The monomer–dimer gas on the bilayer square lattice with two types of bond

The infinite bilayer square lattice has sites A and B in each cell (r₁,r₂). With a bare letter meaning cell 0, the bonds of type 1 are the translates of A–A(1,0), A–A(0,1), B–B(1,0) and B–B(0,1); those of type 2 are the translates of A–B. Dimers cover bonds, no two sharing a site, with activity 2z on type 1 and z on type 2, where z = 1/4. Bound the pressure p = lim (ln Z)/N per site.

Bounds are rounded outwards (lower ones down, upper ones up). Gaps and percentages come from the printed numbers.

By Heilmann–Lieb the matching polynomial's roots are real, with squares x ≤ 4×8 = 32, as a path continues along bonds of total weight at most 8. So p is the mean of g(x) = ½ ln(1 + (1/4)x), whose derivatives alternate in sign. By Godsil, ⟨xᵏ⟩ counts closed walks of length 2k on the tree of self-avoiding paths, each outward step weighted by its activity over z.

From any site, the paths of 1, 2, … steps weigh 9, 64, 456, 3088, 21168, and the closed walks of 2, 4, … steps 9, 9² + 4×2×7 + 8 = 145, 9³ + 2×9×64 + 4×2×7² + 8² + 456 = 2793, then 58721 and 1300489.
With four rings of 4 bonds per cell, of total weight 40, the mean first departs from that on the tree of all non-reversing paths at k = 4: 58881 − 8×40/2 = 58721.

For k = 0, 1, …, the moments mₖ = ⟨xᵏ⟩ begin 1, 9, 145, 2793, 58721, 1300489, 29811313, 700298601. The means of (32 − x)xᵏ begin 23, 143, 1847, 30655, 578583, 11804335.

A Gauss, Radau or Lobatto rule replaces the spectrum by a few weighted nodes with the same moments up to order K, fixing none, one or both ends of x's range as nodes. The others are the roots of a polynomial that is orthogonal under the weight which vanishes at those ends. The rule integrates a Hermite interpolant of g, whose remainder has one sign, so rules with a node at 0 give lower bounds and the others upper bounds.
K = 1: Lobatto gives (23/32) g(0) + (9/32) g(32), so p ≥ 0.308.
   Gauss gives g(9), so p ≤ 0.590.
K = 2: Radau gives (64/145) g(0) + (81/145) g(145/9), so p ≥ 0.451.
   Radau gives (529/593) g(143/23) + (64/593) g(32) ≈ 0.418 + 0.119, so p ≤ 0.537.
K = 3: Lobatto gives 0.37277 g(0) + 0.580147 g(1847/143) + (257/5458) g(32) ≈ 0 + 0.418 + 0.052, so p ≥ 0.470.
   Gauss, from the roots of 4x² − 93x + 257, gives 0.6559 g((93 − √4537)/8) + 0.3441 g((93 + √4537)/8) ≈ 0.193 + 0.309, so p ≤ 0.502.
K = 4: Radau, from the roots of 257x² − 7719x + 44606, gives 0.2780 g(0) + 0.4888 g(7.809) + 0.23318 g(22.226) ≈ 0 + 0.2646 + 0.2192, so p ≥ 0.483.
   Radau, from the roots of 1377x² − 27559x + 60766, gives 0.58768 g(2.523) + 0.39126 g(17.49) + 0.021055 g(32) ≈ 0.144 + 0.329 + 0.023, so p ≤ 0.496.
K = 5: Lobatto, from the roots of 60766x² − 1632349x + 8057111, gives 0.2487 g(0) + 0.4626 g(6.517) + 0.27907 g(20.346) + 0.009598 g(32) ≈ 0 + 0.2236 + 0.2520 + 0.0105, so p ≥ 0.4861.
   Gauss, from the roots of 775x³ − 28669x² + 259873x − 346427, gives 0.4683 g(1.605) + 0.3645 g(11.82) + 0.1672 g(23.57) ≈ 0.0790 + 0.2506 + 0.1614, so p ≤ 0.4910.
K = 6: Radau, from the roots of 346427x³ − 15146361x² + 186182861x − 559474271, gives 0.2010 g(0) + 0.3916 g(4.455) + 0.28113 g(14.841) + 0.126226 g(24.4254) ≈ 0 + 0.14655 + 0.21784 + 0.12376, so p ≥ 0.4881.
   Radau, from the roots of 4007653x³ − 135761383x² + 1093858835x − 1240223553, gives 0.43003 g(1.3514) + 0.359896 g(10.3067) + 0.20576 g(22.217) + 0.004315 g(32) ≈ 0.06258 + 0.22933 + 0.19343 + 0.00474, so p ≤ 0.4901.

Gaps are relative to the last row's midpoint, p ≈ 0.489, and some odd K are skipped.
K | p ≥ | p ≤ | gap/p
6 | 0.4881 | 0.4901 | 0.41%
7 | 0.48850 | 0.48932 | 0.17%
8 | 0.48883 | 0.48918 | 0.072%
10 | 0.488953 | 0.489015 | 0.013%
12 | 0.488974 | 0.488987 | 0.0027%
These rules and 12 exact moments took 0.6 s. The Mayer series begins 9/8 − 145/64 + 931/128 − 58721/2048 ≈ −22.54, with growing terms. Over a range of z, K = 8 gives:
z | p ≥ | p ≤
1/16 | 0.198847 | 0.198849
1/8 | 0.322564 | 0.322590
1/4 | 0.48883 | 0.48918
1/2 | 0.6947 | 0.6972
1 | 0.9328 | 0.9427
5/2 | 1.281 | 1.317

The covered share of the sites is ρ = ⟨zx/(1 + zx)⟩. Its derivatives in x alternate too, and the rules without the top node are Padé approximants. These are the first few.
ρ ≤ 9z/(1 + 9z) ≤ 0.6924
ρ ≥ 81z/(9 + 145z) ≥ 0.4475
ρ ≤ (36z + 257z²)/(4 + 93z + 257z²) ≤ 0.5787
ρ ≥ (2313z + 32206z²)/(257 + 7719z + 44606z²) ≥ 0.5208
ρ ≤ (6975z + 145646z² + 346427z³)/(775 + 28669z + 259873z² + 346427z³) ≤ 0.5494
K = 12 gives 0.54053 ≤ ρ ≤ 0.54065. The Bethe approximation, which ignores rings, gives p ≈ 0.48852, and that lies 0.093% of p below the lower bound.